Bounds along a uniform stretch of ON¹³⁺

Two electrons move in the continuum around fixed nuclei: O and N are a distance R apart. In atomic units Ĥ = h₁ + h₂ + 1/r₁₂ + 56/R, with h = −∇²/2 − 8/r_O − 7/r_N, and the last term of Ĥ is the Coulomb energy among the centres. The point group is C∞v, of whose rotations about the z axis only multiples of 45° are used to sort the states. Enclose the lowest singlet and triplet at R = 0.25, 0.4 and 1, and the two-electron levels between those sizes.

Bounds are rounded outwards (lower ones down, upper ones up), with a²L rounded down and the tangents' coefficients up. Gaps come from the printed numbers.

Certified lower bounds on the lowest few levels of h are:

R | 1σ | 2σ | 3σ | 1π
0.25 | −64.175 | −36.912 | −20.708 | −24.456
0.4 | −51.928 | −39.004 | −18.025 | −21.769
1 | −39.048 | −32.564 | −17.141 | −15.186

The electrons' repulsion is positive, so filling those levels gives a lower bound, called bare. Bazley's bound restores part of the repulsion, by the Cauchy–Schwarz inequality 1/r₁₂ ≥ (Q r₁₂ Q)⁻¹ on a set Q of orbital pairs. Correlated Gaussians give the upper bound. If that lies below Bazley's bound ρ on the next level of the same symmetry (or a later one, if several are treated together), their residual, weighted by the inverse kinetic energy, gives a third lower bound (Temple and Lehmann). The lowest singlet has no node and so is totally symmetric, while for other spins the lower bounds are taken over every symmetry and Gaussians are tried in the likeliest. The leading configurations' weights are uncertified. These first tables omit the Coulomb energy among the centres, and give in brackets the gap to the upper bound as a share of the trial function's mean electron repulsion W.

R | lowest singlet found | W | bare | Bazley | ρ | best enclosure
0.25 | ¹Σ⁺ (1σ)² over 99% | 4.966 | −128.350 | −123.654 (8.1%) | −96.56 | [−123.2517052, −123.2516402] (0.0013%)
0.4 | ¹Σ⁺ (1σ)² 99% | 3.973 | −103.856 | −100.022 (7.6%) | −86.86 | [−99.720348, −99.720189] (0.0040%)
1 | ¹Σ⁺ (1σ)² 99% | 4.634 | −78.096 | −73.807 (12%) | −70.58 | [−73.249759, −73.249115] (0.014%)

R | lowest triplet found | W | bare | Bazley | ρ | best enclosure
0.25 | ³Σ⁺ 1σ 2σ over 99% | 3.016 | −101.087 | −98.104 (2.8%) | −82.93 | [−98.020303, −98.020033] (0.0090%)
0.4 | ³Σ⁺ 1σ 2σ over 99% | 2.394 | −90.932 | −88.561 (2.1%) | −68.27 | [−88.511698, −88.511581] (0.0049%)
1 | ³Σ⁺ 1σ 2σ over 99% | 1.022 | −71.612 | −70.590 (2.2%) | −54.54 | [−70.568099, −70.567934] (0.016%)

R | triplet − singlet with Bazley's bounds | with the best
0.25 | [25.1476402, 25.633967] | [25.2313372, 25.2316722]
0.4 | [11.159189, 11.510419] | [11.208491, 11.208767]
1 | [2.659115, 3.239066] | [2.681016, 2.681825]

Scaling lengths by R turns R²Ĥ into a kinetic energy plus R times a fixed potential, so for the total energy R²E is concave. At each size a, adding the centres' unrounded energy gives totals L ≤ E ≤ U. Chords of a²L bound R²E from below, and the trial function, of kinetic energy T, gives the tangent a²T + a(U − T)R from above. U is raised by 0.0001, which covers the rounding of T for R ≥ a/2.

a | singlet [L, U] | T | a²L | tangent | halfway to the next size
0.25 | [100.7482, 100.7485] | 69.5871 | 6.2967 | 4.3492 + 7.7904R | E(0.325) ∈ [60.3, 65.2]
0.4 | [40.2796, 40.2800] | 54.7962 | 6.4447 | 8.7674 − 5.8064R | E(0.7) ∈ [−12, 10]
1 | [−17.2498, −17.2490] | 58.7077 | −17.2498 | 58.7077 − 75.9567R | —

a | triplet [L, U] | T | a²L | tangent | halfway to the next size
0.25 | [125.9796, 125.9801] | 78.9721 | 7.8737 | 4.9358 + 11.7520R | E(0.325) ∈ [76.2, 82.4]
0.4 | [51.4883, 51.4886] | 66.9470 | 8.2381 | 10.7116 − 6.1833R | E(0.7) ∈ [−7, 14]
1 | [−14.5681, −14.5678] | 56.3400 | −14.5681 | 56.3400 − 70.9078R | —